The second [3,1]Fᵉ level of four electrons on a many-valley donor of charge 10, by projecting the repulsion

In an isotropic effective-mass model, four electrons with spin and valley labels are bound to a fixed charge Z = 10. In the continuum and in effective hartree, H = Σᵢ(pᵢ²/2 − 10/rᵢ) + Σᵢ<ⱼ 1/rᵢⱼ. The sector [3,1]Fᵉ has an orbital function of Young symmetry [3,1] (three electrons can share an orbital, but not four), L = 3 and even parity, with multiplets at E₁ ≤ E₂ ≤ …. Enclose E₂.

Bounds and ranges are rounded outwards (lower ends down, upper ends up), with the blocks' levels rounded down. The shares kept and each step's gap come from the printed numbers.

Without repulsion the orbitals lie at −50/n², and [3,1]Fᵉ begins with 1s²2p4f (two levels) at −115.625; 1s²2p5f (two levels) at −114.5. So E₂ ≥ −115.625. As Z → ∞ the second level becomes 1s²2p4f. The hydrogenic Slater integrals of 1s²2p4f, in units of Z, are F⁰ = 5/8 for 1s²; F⁰ = 59/243, G¹ = 112/2187 for 1s2p; F⁰ = 122069/1953125, G³ = 704/48828125 for 1s4f; F⁰ = 14713/236196, F² = 4085/413343, G² = 4784/1594323, G⁴ = 1040/531441 for 2p4f.

For a projector P on pair functions, Cauchy–Schwarz gives 1/r₁₂ ≥ P(P r₁₂ P)⁻¹P (Bazley). With a single function this replaces ⟨1/r₁₂⟩ by 1/⟨r₁₂⟩. At Z = 10 the six pairs of 1s²2p4f [3,1]Fᵉ are:
pair | number | ⟨1/r₁₂⟩ | ⟨r₁₂⟩ | share kept
1s² [2]S | 1 | F⁰ = 6.250 | 0.2188 | 73%
1s2p [1,1]P° | 0.00001 | F⁰ − G¹/3 = 2.257 | 0.5381 | 82%
1s2p [2]P° | 2.0000 | F⁰ + G¹/3 = 2.599 | 0.5108 | 75%
1s4f [1,1]F° | 1.3304 | F⁰ − G³/7 = 0.6250 | 1.806 | 89%
1s4f [2]F° | 0.6696 | F⁰ + G³/7 = 0.6250 | 1.806 | 89%
2p4f [1,1]Fᵉ | 0.6695 | F⁰ − F²/5 + 3G²/35 − G⁴/21 = 0.6048 | 1.873 | 88%
2p4f [2]Fᵉ | 0.3305 | F⁰ − F²/5 − 3G²/35 + G⁴/21 = 0.6015 | 1.874 | 89%
Summed over pairs, that keeps 10.1 of a repulsion of 13.3.

Let P cover all pairs from 1s, 2p, 4f, so that an electron outside this set feels no repulsion. Lower all omitted orbitals of each l to the first of them, written for instance ≥3d (Fox). This comparison Hamiltonian splits into blocks. The inner block, with all four in the set, has 30 states, starting at −105.630 and −105.481. The others have infinitely degenerate levels. Here are the lowest few, one for each symmetry of the core, which is named by its largest component:
1s² [2]S + ≥3d, ≥3d: −95.412 − 50/9 − 50/9 ≥ −106.524
1s²2p [2,1]P° + ≥5f: −104.146 − 50/25 ≥ −106.146
1s²2p [3]P° + ≥5f: −103.997 − 50/25 ≥ −105.997
1s²4f [2,1]F° + ≥3p: −97.430 − 50/9 ≥ −102.986
The first undercuts −105.481, so E₂ ≥ −106.524.

Next we add hydrogenic shells or compact orbitals r^(l+j) exp(−20r), j = 0, 1, …, whose one-electron levels are also replaced by lower bounds. Compact (1,1) means one s and one p in all. At each step E₂ lies above the lesser of the two block columns, and below full CI in the same orbitals, all verified in interval arithmetic. Gaps are relative to 12.333, the best CI energy's rise above −115.625, and times leave out the integrals and the other moves.
step | added | states | inner block's second level | lowest other block | CI | gap | seconds | other moves tried, and their gaps
1 | 1s, 2p, 4f | 30 | −105.481 | [2]S + ≥3d, ≥3d at −106.524 | −102.326 | 34% | 0.3 | –
2 | 3d, 5f–6f | 992 | −105.537 | [2,1]P° + ≥7f at −105.159 | −102.591 | 24% | 0.7 | compact (1,1): 25%
3 | compact (1,1) | 1818 | −104.398 | [2,1]P° + ≥7f at −104.031 | −102.704 | 14% | 0.6 | 3p, 7f: 20%
4 | compact (2,2,1) | 4859 | −103.969 | [2,1]P° + ≥7f at −103.634 | −102.874 | 8.9% | 1.4 | 3p, 7f: 9.6%
5 | 3p, 7f | 11205 | −103.845 | [2,1]P° + ≥8f at −103.298 | −103.194 | 5.3% | 2.5 | compact (3,3,2,1): 6.0%
6 | compact (3,3,2,1) | 31772 | −103.652 | [2,1]P° + ≥8f at −103.133 | −103.256 | 3.2% | 7.1 | 4p, 8f: 4.7%
7 | compact (5,4,3,2) | 76827 | −103.558 | [2,1]P° + ≥8f at −103.051 | −103.292 | 2.2% | 17 | –
Step 2 moves the limiting block's ≥3d to ≥4d for two electrons, worth 50(1/9 − 1/16 + 1/9 − 1/16) = 4.86, and the bound, now set by the inner block, gains 0.987. Thus −103.558 ≤ E₂ ≤ −103.292, from step 7.

These diagnostics are uncertified, and use unrounded values. The last CI state's repulsion of 11.3 comes mainly from the pair symmetries below. The fourth column is the share that the projection misses in each step's own CI state. The last is how far the second inner level, whichever state that then is, falls if this symmetry's repulsion is dropped.
symmetry | pairs | repulsion | missed at steps 1–7 | fall
[2]S | 1.00 | 5.94 | 27%, 27%, 6.5%, 3.2%, 3.2%, 2.3%, 1.8% | 5.99
[2]P° | 2.00 | 4.07 | 25%, 24%, 15%, 6.8%, 4.1%, 1.9%, 1.2% | 3.95
[1,1]F° | 1.33 | 0.587 | 11%, 0.66%, 0.64%, 0.63%, 0.60%, 0.59%, 0.56% | 0.227
[2]F° | 0.67 | 0.294 | 11%, 0.65%, 0.63%, 0.63%, 0.59%, 0.58%, 0.56% | 0.345
[1,1]Fᵉ | 0.67 | 0.285 | 12%, 1.5%, 1.5%, 1.5%, 2.0%, 1.9%, 1.9% | 0.143
[2]Fᵉ | 0.33 | 0.141 | 11%, 1.7%, 1.7%, 1.7%, 2.0%, 2.0%, 2.0% | 0.0659
In all 0.17 is missed, 64% of it in [2]S pairs, against a last gap of 0.266. Traces aside, the CI state (in brackets, the inner block's) has 2.000 (2.000) s, 1.000 (1.000) p and 1.000 (1.000) f electrons, and in unscreened orbitals it includes 70% (73%) 1s²2p4f, 22% (20%) 1s²2p5f, 4.9% (3.7%) 1s²3p4f and 1.5% (0.95%) 1s²3p5f.

A core with L = 0 and even parity can't couple with a free electron to Fᵉ. The [3,1]Fᵉ continuum starts at the lowest [2,1]P° level of three electrons, which a separate calculation puts in [−102.11, −102.10]. So E₂ is bound by 1.18 to 1.46. Step 7's other eigenvalues put E₁ in [−103.824, −103.606]. With the inner block's next level in place of its second, the lower bound on E₃ first clears −103.292 at step 7, with −103.262, which proves E₃ − E₂ ≥ 0.030.

Beyond first order, Δ = E₂ + (37/32)Z² − 1.33011Z lies in [−1.235, −0.968]. Projection and CI at other charges give:
Z = 6 (1s, 2p–3p, 3d, 4f–8f + 14 compact): E₂ in [−34.791, −34.644], Δ in [−1.147, −0.999]
Z = 18 (1s, 2p–3p, 4f–5f + 14 compact): E₂ in [−352.181, −351.609], Δ in [−1.498, −0.925]